Enclosing the natural occupation numbers of formaldazine

Formaldazine, C₂H₄N₂, is the planar all-trans zigzag CH₂–N–N–CH₂, numbered 1 to 4 in that order. Its chain bonds lie in the yz plane at ±30° to +y, with the even atoms towards +z, and all its angles are 120°. Its bonds, and their symmetric copies, are C1–N2 = 1.27, N2–N3 = 1.37 and C–H = 1.09 Å. Ĥ is the Coulomb Hamiltonian of 4 π electrons (26 more are frozen) in 4 orbitals: π₁² π₂² of Hartree–Fock (RHF) in cc-pVDZ, and the 2 virtual π combinations closest to the STO-3G space. Its rounded integrals define a finite-basis problem, not the continuum one. Energies are in mEh, with totals counted from E(RHF) = −186.895 Eh. The Fock levels are π₁ −539 (36% each on N2 and N3), π₂ −380 (29% each on C1 and C4), π₃ 194 (36% each on C1 and C4) and π₄ 332 (29% each on N2 and N3). Percentages are uncertified weights of orbitals on atoms and, below, of vectors in excitations i → a of the RHF determinant (only the largest are listed).

ψ is the lowest of 12 ¹Ag states (in C₂h), and n₁ ≥ … ≥ n₄ are the eigenvalues of its spin-summed one-electron density matrix. Given sharp floors L under its energy and β under the next level, bound them from the energies E and occupations of trial states φ: the normalized Møller–Plesset wavefunctions through a given order. Bounds are rounded outwards. Widths are taken from the printed bounds; other table entries, intermediate steps and diagnostics use unrounded values.

As an exception, sums of occupations come from their rounded bounds. The margin (±) from Weyl's inequality is rounded up.

The second ¹Ag level (26% π₂² → π₃²), rounded down, is β = 306. A verified Cholesky factorization of Ĥ − β plus a rank-one term proves that only ψ lies below it (this step needs the whole matrix, and is not timed below). A converged Temple bound gives L ≈ −59.4662. By Eckart, the angle between φ and ψ has sin²θ ≤ (E − L)/(β − L). Half of any orbital's occupation is a probability, sin²α, and no measurement separates two states by more than their angle, so α moves by at most θ. By min–max this holds for each n_k.

Order 2 lies 3.0810 above L, so θ ≤ arcsin √(3.0810/365.466) ≈ 0.09195. Its n₃ = 0.0547 has α = 0.1661, so ψ's lies between 2 sin²(0.1661 − θ) and 2 sin²(0.1661 + θ), in [0.010, 0.131]. Its n₂ = 1.9409 has α = 1.3981, so ψ's lies between 2 sin²(1.3981 − θ) and 2 sin²(1.3981 + θ), in [1.863, 1.987]. Weyl's inequality with the trace distance gives only n₃ = 0.0547 ± 0.184, which does not even prove it positive. The last column divides by the uncertified true n₃ = 0.0903.
φ | dimension | ms to find φ | E − L | θ ≤ | true θ (uncertified) | n₂ of φ | of ψ | n₃ of φ | of ψ | width/n₃
RHF | 1 | <0.1 | 59.5 | 0.416 | 0.28 | 2 | [1.674, 2] | 0 | [0, 0.326] | 3.6
order 1 | 9 | 0.8 | 13.1 | 0.191 | 0.13 | 1.9723 | [1.815, 2] | 0.0255 | [0, 0.179] | 2.0
order 2 | 12 | 1 | 3.08 | 0.0920 | 0.065 | 1.9409 | [1.863, 1.987] | 0.0547 | [0.010, 0.131] | 1.3
order 3 | 12 | 1 | 0.734 | 0.0449 | 0.031 | 1.9223 | [1.883, 1.954] | 0.0728 | [0.042, 0.111] | 0.76
order 4 | 12 | 1 | 0.172 | 0.0218 | 0.015 | 1.9128 | [1.894, 1.930] | 0.0824 | [0.065, 0.101] | 0.40
order 6 | 12 | 1 | 0.00904 | 0.00498 | 0.0035 | 1.9066 | [1.9023, 1.9108] | 0.0890 | [0.0849, 0.0932] | 0.092
order 8 | 12 | 2 | 0.000546 | 0.00123 | 0.0010 | 1.9056 | [1.9045, 1.9067] | 0.0901 | [0.0891, 0.0912] | 0.023

With order 8's θ ≤ 0.00123:
occupation | φ's natural orbital | in φ | α | in ψ
n₁ | 100% π₁ | 1.9412 | 1.3985 | [1.9403, 1.9421]
n₂ | 100% π₂ | 1.9056 | 1.3518 | [1.9045, 1.9067]
n₃ | 100% π₃ | 0.0901 | 0.2139 | [0.0891, 0.0912]
n₄ | 100% π₄ | 0.0631 | 0.1785 | [0.0622, 0.0640]

The weak occupations, from n₃ on, add up to [0.1513, 0.1552], while 4 less the others gives [0.1512, 0.1552]. Between 0.02 and 1.98, a common rule for choosing active orbitals, lie n₁ to n₄, and provably no others. Lowering L by 0.1 would widen n₃ to [0.076, 0.105], by 1 to [0.051, 0.139] and by 10 to [0.004, 0.273].

Varying N2–N3, with new orbitals, order 8 gives:
N2–N3 | E − L | β − L | θ ≤ | n₂ of φ | of ψ | n₃ of φ | of ψ
1.20 Å | 0.00149 | 337 | 0.00211 | 1.8880 (π₂) | [1.8860, 1.8900] | 0.1090 (π₃) | [0.1071, 0.1110]
1.37 Å | 0.000546 | 365 | 0.00123 | 1.9056 (π₂) | [1.9045, 1.9067] | 0.0901 (π₃) | [0.0891, 0.0912]
1.50 Å | 0.000301 | 389 | 0.000880 | 1.9106 (π₂) | [1.9099, 1.9114] | 0.0849 (π₃) | [0.0842, 0.0857]
1.60 Å | 0.000231 | 405 | 0.000756 | 1.9126 (π₂) | [1.9120, 1.9133] | 0.0831 (π₃) | [0.0824, 0.0837]

So n₃ falls at each step from 1.20 Å to 1.60 Å.